A Delsarte–Yudin test of the harmonic frame {0, 1, 2, 4} modulo 6 as a ground state of 1/(r² + 1) on ℂP³

N = 6 pure states of a system with 4 levels act as classical particles. Unit vectors x and y have the distance r = √(1 − |⟨x,y⟩|²). The energy E sums 1/(r² + 1) over all 15 pairs, and E₀ is its minimum. The candidate is the states with amplitudes ω^(ja)/√4, where ω = exp(2πi/6), a runs over 0, 1, 2, 4, and j = 0, …, 5.

Bounds are rounded outwards (lower ones down, upper ones up). Unlike other decimals, differences from a bound (also as percentages) use its printed value.

Among the a, the differences 1, 2, …, 3 modulo 6 occur 2, 3, 2 times. So |Σ ω^(ja)|² = 1, 1, 4 for j = 1, …, 3, and dividing by 16 gives the squared overlaps.

With t = |⟨x,y⟩|², a pair has f(t) = 1/(2 − t). The zonal polynomials of ℂP³ are P₁ = (4t − 1)/3, P₂ = (15t² − 10t + 1)/6, P₃ = (56t³ − 63t² + 18t − 1)/10, … Decimals are calculated from unrounded values, and then rounded.
t | partners n | f | P₁ | P₂ | P₃
1/16 | 4 | 16/31 | −1/4 | 37/512 | −11/1024
1/4 | 1 | 4/7 | 0 | −3/32 | 7/160
So E/N = ½ Σ n f = 286/217. The candidate's structure factors S_k = 1 + Σ n P_k are S₁ = 0, S₂ = 153/128, S₃ = 1281/1280, so it's a 1-design. Any configuration's S_k are sums of squares, and for h = Σ c_k P_k,
2E/N = 6c₀ − h(1) + Σ n (f − h) + Σ_(k≥1) c_k S_k.
A bound needs h ≤ f and c₁, c₂, … ≥ 0.

Interpolating f at its own 1/16, 1/16, 1/4, 1/4 gives Newton coefficients 16/31, 256/961, 1024/6727, 4096/47089, and h = 27260/47089 + (90836/329623) P₁ + (4096/47089) P₂ + (5120/329623) P₃. It proves E₀/N ≥ 1.25821, and misses the candidate by (c₂S₂ + c₃S₃)/2 ≈ 0.0598.

With S₁ = 0 the 5 partners have the mean t = 1/10, so Jensen's inequality suggests a tangent there. At t = 1/10, f = 10/19 and f′ = 100/361, so the tangent is h = 205/361 + (75/361) P₁. The slack f − h = (100/361)(t − 1/10)²/(2 − t) is nonnegative on [0, 1). Hence E₀/N ≥ (6c₀ − h(1))/2 = (6 × 205/361 − 280/361)/2, and
1.31578 ≤ E₀/N ≤ 1.31798.

These bounds differ by 0.00220, which is 1.7% of the 0.131 saved over random positions. Of the slack, 18.4% comes from t = 1/16 and 81.6% from t = 1/4. The candidate is not a ground state: numerical descent reaches a verified E/N ≤ 1.31658, which is below the candidate's E/N by 0.00139, or 63% of the gap. So 1.31578 ≤ E₀/N ≤ 1.31658.